Bounds on the magnetization curve of the spin-1 Heisenberg antiferromagnet on a partly triangle-decorated prismatic pentagonal lattice, J = (1/2, 3/4, 1/2, 1)

Spins 1 sit on the infinite prismatic pentagonal lattice with an extra site joined to both ends of each bond of one kind. Its 2D cell has four sites (A, B1, B2, C), and B2(−1,0) is B2 shifted by (−1,0) cells. Each cell's seven bonds form four symmetry classes:
class 1, J₁ = 1/2: B1–B2, B1–B2(−1,0) (original bonds, making chains)
class 2, J₂ = 3/4: A–B1, A–B2(0,−1) (original bonds, making three-site paths)
class 3, J₃ = 1/2: A–A(1,0) (original bonds, making chains)
class 4, J₄ = 1: A–C, A–C(1,0) (making chains)
H = Σ J Sᵢ·Sⱼ − h Σ Sᶻᵢ counts each bond once, with ħ = 1. Bound the ground-state energy per site e at every h ≥ 0, and the field h* at which all spins become polarized.

Decimal bounds and ranges are rounded outwards (lower ends down, upper ends up). Gaps come from the rounded bounds.

Let c₁, c₂, c₃, c₄ be the mean of ⟨S·S⟩ over each class, and m that of ⟨Sᶻ⟩, which by site letter is m = (1/4)m(A) + (1/2)m(B) + (1/4)m(C). Then e = (1/4)c₁ + (3/8)c₂ + (1/8)c₃ + (1/2)c₄ − hm. A piece with total spin T has Tᶻ ≤ T, so any rising line under its levels, plotted against T, is an operator inequality in Tᶻ. Averaged over the piece's symmetry copies, it holds for these means in any state. S₁, S₂, … are a piece's spins as listed, and a sum of spins shares its letter with its quantum number.

The bond B1–B2 has levels −2, −1, 1 at T = 0, 1, 2, so c₁ ≥ max[−2, 2m(B) − 2, 4m(B) − 3].
The bond A–B1 likewise gives c₂ ≥ max[−2, m(A) + m(B) − 2, 2m(A) + 2m(B) − 3].
The bond A–A(1,0) likewise gives c₃ ≥ max[−2, 2m(A) − 2, 4m(A) − 3].
The bond A–C likewise gives c₄ ≥ max[−2, m(A) + m(C) − 2, 2m(A) + 2m(C) − 3].
(a) On the four-arm star {A, B1, C, B2(0,−1), C(1,0)}, K = S₂+S₃+S₄+S₅ and T = S₁+K give S₁·K = (1/2)T(T+1) − (1/2)K(K+1) − 1. Its lowest level for each T is −2, −3, −4, −5, −1, 4 at T = 0, 1, 2, 3, 4, 5, and Tᶻ averages to m(A) + 2m(B) + 2m(C). So
  2c₂ + 2c₄ ≥ max[−5, 4m(A) + 8m(B) + 8m(C) − 17, 5m(A) + 10m(B) + 10m(C) − 21].
(b) On the triangle {A, C, A(−1,0)}, T = S₁+S₂+S₃ gives S₁·S₂ + S₁·S₃ + S₂·S₃ = (1/2)T(T+1) − 3. Its lowest level for each T is −3, −2, 0, 3 at T = 0, 1, 2, 3, and Tᶻ averages to 2m(A) + m(C). So
  c₃ + 2c₄ ≥ max[−3, 2m(A) + m(C) − 3, 4m(A) + 2m(C) − 4, 6m(A) + 3m(C) − 6].
(c) On the three-arm star {A, B1, C, B2(0,−1)}, K = S₂+S₃+S₄ and T = S₁+K give S₁·K = (1/2)T(T+1) − (1/2)K(K+1) − 1. Its lowest level for each T is −2, −3, −4, −1, 3 at T = 0, 1, 2, 3, 4, and Tᶻ averages to m(A) + 2m(B) + m(C). So
  2c₂ + c₄ ≥ max[−4, 3m(A) + 6m(B) + 3m(C) − 10, 4m(A) + 8m(B) + 4m(C) − 13].
(d) The three-arm star {A, B1, C, C(1,0)} has the levels of (c), and Tᶻ averages to m(A) + m(B) + 2m(C). So
  c₂ + 2c₄ ≥ max[−4, 3m(A) + 3m(B) + 6m(C) − 10, 4m(A) + 4m(B) + 8m(C) − 13].

Minimizing e under these, with c₁ ≤ 1, c₂ ≤ 1, c₃ ≤ 1, c₄ ≤ 1, |m(A)| ≤ 1, |m(B)| ≤ 1 and |m(C)| ≤ 1, gives a broken line:
h | optimal c₁, c₂, c₃, c₄ | optimal m(A), m(B), m(C) | e ≥
0 to 1 | −2, −3/2, −1, −1 | −1/2, 0, 1 | −27/16 − (1/8)h
1 to 3/2 | −1, −3/2, −2/3, −1 | −1/3, 1/2, 1 | −67/48 − (5/12)h
3/2 to 3 | −1, −3/2, −1/6, −1 | 0, 1/2, 5/6 | −4/3 − (11/24)h
3 to 7/2 | −1/3, −3/2, −1/2, −1 | −1/6, 2/3, 5/6 | −29/24 − (1/2)h
7/2 to 17/4 | −1/3, −4/3, −4/3, −1/3 | 0, 2/3, 1 | −11/12 − (7/12)h
17/4 to 9/2 | 1/3, −5/6, −4/3, −1/3 | 0, 5/6, 1 | −9/16 − (2/3)h
9/2 to 5 | 2/3, −1/3, −1/2, −1/3 | 1/4, 11/12, 11/12 | −3/16 − (3/4)h
5 to 37/7 | 1, 0, −1/4, −1/2 | 1/4, 1, 7/8 | −1/32 − (25/32)h
37/7 to 23/4 | 1, 5/13, −2/13, 1/13 | 7/13, 1, 12/13 | 43/104 − (45/52)h
23/4 to 25/4 | 1, 1/4, −1, 1/2 | 1/2, 1, 1 | 15/32 − (7/8)h
above 25/4 | 1, 1, 1, 1 | 1, 1, 1 | 5/4 − h
As e is concave in h, and its slope is at least −1, only the corners need proof, each by a positive combination of the inequalities. For example:
  h = 0: e = (1/4)c₁ + (1/8)(c₂ + c₄) + (1/8)(c₃ + 2c₄) + (1/8)(2c₂ + c₄) ≥ −1/2 − 5/16 − 3/8 − 1/2 = −27/16
  h = 17/4: e = (3/32)(−m(C)) + (1/4)(c₁ − 4m(B)) + (1/32)(c₃ + 2c₄ − 2m(A) − m(C)) + (3/32)(c₃ + 2c₄ − 4m(A) − 2m(C)) + (1/6)(2c₂ + c₄ − 3m(A) − 6m(B) − 3m(C)) + (1/24)(c₂ + 2c₄ − 3m(A) − 3m(B) − 6m(C)) ≥ −3/32 − 3/4 − 3/32 − 3/8 − 5/3 − 5/12 = −163/48
  h = 25/4: e = (1/2)(−m(B)) + (1/16)(−m(C)) + (1/4)(c₁ − 4m(B)) + (1/16)(2c₂ + 2c₄ − 5m(A) − 10m(B) − 10m(C)) + (1/8)(c₃ + 2c₄ − 6m(A) − 3m(C)) + (1/8)(2c₂ + c₄ − 4m(A) − 8m(B) − 4m(C)) ≥ −1/2 − 1/16 − 3/4 − 21/16 − 3/4 − 13/8 = −5

Trial states give upper bounds. In the cone state the spins have azimuth 0° at A, 180° at B1, 0° at B2, 180° at C, advancing by 0° and 180° per cell along the axes, and one polar angle θ. So e ≤ −sin²θ + (5/4) cos²θ − h cos θ, which is least at cos θ = (2/9)h, up to 1.
State 1 has A down and the rest up: c₁ = 1, c₂ = −1, c₃ = 1, c₄ = −1 and m = 1/2, so e ≤ −1/2 − (1/2)h.
State 2 has all spins up: c₁ = 1, c₂ = 1, c₃ = 1, c₄ = 1 and m = 1, so e ≤ 5/4 − h.

The pieces are added one at a time below. Gaps are relative to 1.000, the size of the trial energy at h = 0. The last column is what the inequalities allow once e is at most the trial energy, before that is rounded.
h | e ≥ from bonds | with (a) | with (b) | with (c) | with (d) | e ≤ | gap | m over its saturated value
0 | −2.500 | −1.938 | −1.750 | −1.688 | −1.688 | −1.000 (cone) | 69% | ≤ 0.56
1 | −2.500 | −2.063 | −1.875 | −1.813 | −1.813 | −1.111 (cone) | 70% | ≤ 0.71
2 | −2.750 | −2.563 | −2.313 | −2.313 | −2.250 | −1.500 (state 1) | 75% | ≤ 0.81
3 | −3.250 | −3.063 | −2.813 | −2.813 | −2.709 | −2.000 (state 1) | 71% | 0.10 to 0.93
4 | −3.875 | −3.625 | −3.334 | −3.313 | −3.250 | −2.777 (cone) | 47% | 0.32 to 0.99
5 | −4.625 | −4.250 | −4.000 | −3.938 | −3.938 | −3.750 (state 2) | 19% | 0.52 to 1.00
6 | −5.375 | −5.000 | −4.825 | −4.782 | −4.782 | −4.750 (state 2) | 3.2% | 0.82 to 1.00

Above h = 25/4 the lower bound equals the polarized state's energy, so h* ≤ 25/4. The cone is lower than that state up to h = 9/2. Small tilts εu, with u = 5, −1, −1, 0 on A, B1, B2, C and reversed with each step along the first axis, do better. As Σ(uᵢ − uⱼ)² is 4, 72, 100 and 50 by class, they change a cell's energy by ε²/2 times hΣSᵢuᵢ² − ΣJSᵢSⱼ(uᵢ − uⱼ)² = 27h − 156, which is negative for h < 52/9. So 5.777 ≤ h* ≤ 6.250.